Rydberg blockade on a 15-site patch of the kagome lattice, at detuning Δ = 0

15 atoms sit on a triangular grid of spacing 1 (dots are empty):
 1   2   .   .
   3   .   .
 4   5   6   7
   .   8   .
 9  10  11  12
  13   .   .
14  15   .   .
A radius of 1.9 blockades 34 pairs. No such pair may be doubly excited. In units of half the Rabi frequency, H = −Σ σˣᵢ − Δk on the allowed configurations, where k counts excited atoms and Δ = 0. Bound the lowest energy E₀.

Bounds, including those on Hψ/ψ, ⟨k⟩ and the cliques' levels, are rounded outwards (lower ones down, upper ones up). Widths come from the printed bounds.

Keeping the blockade only inside the cliques {1,4}, {2,3,5}, {6,8,11}, {7,12}, {9,14}, {10,13,15} enlarges the space, which can only lower the energy. Each clique is then a superatom whose drive grows as √size, with lowest level −√3 > −1.733 and −√2 > −1.415, so E₀ ≥ −3×1.733 − 3×1.415 = −9.444.

Off-diagonal elements are ≤ 0, so E₀ ≥ min Hψ/ψ for any ψ > 0 (Barta). The N(k) configurations with k excitations leave at most F(k) atoms free to be excited. Take ψ = 0.63ᵏ. Then Hψ/ψ (last column) is lowest for an excited set that leaves the most free:
k | N | such a set | its free atoms | F | −k/0.63 − 0.63F ≥
0 | 1 | {} | {1…15} | 15 | −9.45
1 | 15 | {1} | {5…15} | 11 | −8.52
2 | 71 | {2,4} | {6,7,10…15} | 8 | −8.22
3 | 129 | {2,6,12} | {4,9,10,13,14,15} | 6 | −8.55
4 | 86 | {2,4,6,12} | {10,13,14,15} | 4 | −8.87
5 | 24 | {1,5,7,9,11} | {15} | 1 | −8.57
6 | 2 | {1,5,7,9,11,15} | {} | 0 | −9.53
So this ψ gives E₀ ≥ −9.53. From above, ψ = 0.55ᵏ weights the rows by N×0.3025ᵏ ≈ 1, 4.54, 6.50, 3.57, 0.720, 0.0608, 0.00153. The unrounded weights give ⟨k⟩ ≥ 1.918, so E₀ ≤ −(2/0.55)⟨k⟩ ≤ −6.97.

Now let ψ be any function of k. Barta gives E₀ ≥ −8.54 if every ratio r(k) = ψ(k+1)/ψ(k) has F(k)r(k) ≤ 8.54 − k/r(k−1). Rounding each down:
  r(0) = 8.54/15 → 0.56933
  r(1) = (8.54 − 1/0.56933)/11 → 0.61668
  r(2) = (8.54 − 2/0.61668)/8 → 0.6621
  r(3) = (8.54 − 3/0.6621)/6 → 0.66816
  r(4) = (8.54 − 4/0.66816)/4 → 0.63835
  r(5) = (8.54 − 5/0.63835)/1 → 0.7073
and finally 8.54 − 6/0.7073 ≈ 0.057 ≥ 0. This is a tridiagonal eigenproblem with squared off-diagonals (k+1)F(k) = 15, 22, 24, 24, 20, 6. Rayleigh's upper bound replaces F(k) by its mean (k+1)N(k+1)/N(k), giving 15, 2²×71/15 ≈ 18.9, 3²×129/71 ≈ 16.4, 4²×86/129 ≈ 10.7, 5²×24/86 ≈ 6.98, 6²×2/24 ≈ 3.00.

Or each excited atom brings its own factor:
atoms | neighbours | factor | true occupation ≈
1, 14 | 1: {2,3,4} | 0.67 | 0.17
2, 15 | 2: {1,3,5} | 0.67 | 0.21
7, 12 | 7: {6,8,12} | 0.67 | 0.20
3, 13 | 3: {1,2,4,5,6} | 0.33 | 0.05
4, 9 | 4: {1,3,5,8,9} | 0.67 | 0.15
6, 11 | 6: {3,5,7,8,11} | 0.67 | 0.15
5, 10 | 5: {2,3,4,6,8,10} | 0.67 | 0.11
8 | 8: {4,5,6,7,9,10,11,12} | 0.33 | 0.01
Of the 328 configurations, none is worse than the first of these three:
  {3,8,13} excited, none free: −3/0.33 ≥ −9.091
  none excited, all free: −12×0.67 − 3×0.33 ≥ −9.030
  {2,4,6,12,13} excited, none free: −4/0.67 − 1/0.33 ≥ −9.001
So E₀ ≥ −9.091, against −9.53 with one factor.

Barta's and Rayleigh's bounds, each optimized separately, with parameters counted after symmetry and widths relative to the 7.1957 that driving provably gains:
  ψ(k), from the two tridiagonal eigenvalues (6 parameters): [−8.5397, −7.0141], 21%
  a factor per excited atom (8 parameters): [−9.0001, −7.1213], 26%
  × a function of k (13 parameters): [−8.0909, −7.1413], 13%
  × a factor per free atom (21 parameters): [−7.3688, −7.1896], 2.5%
  × pair factors at distance 2 in the blockade graph (40 parameters): [−7.2774, −7.1933], 1.2%
  eigenvector (all 328 configurations): [−7.1958, −7.1957]

Elsewhere ψ(k) gives [−3.14, −2.97] at Δ = −4, [−15.86, −13.66] at Δ = 2 and [−120.31, −120.15] at Δ = 20. For large Δ the ends approach −6Δ − 6/Δ and −6Δ − 3.00/Δ.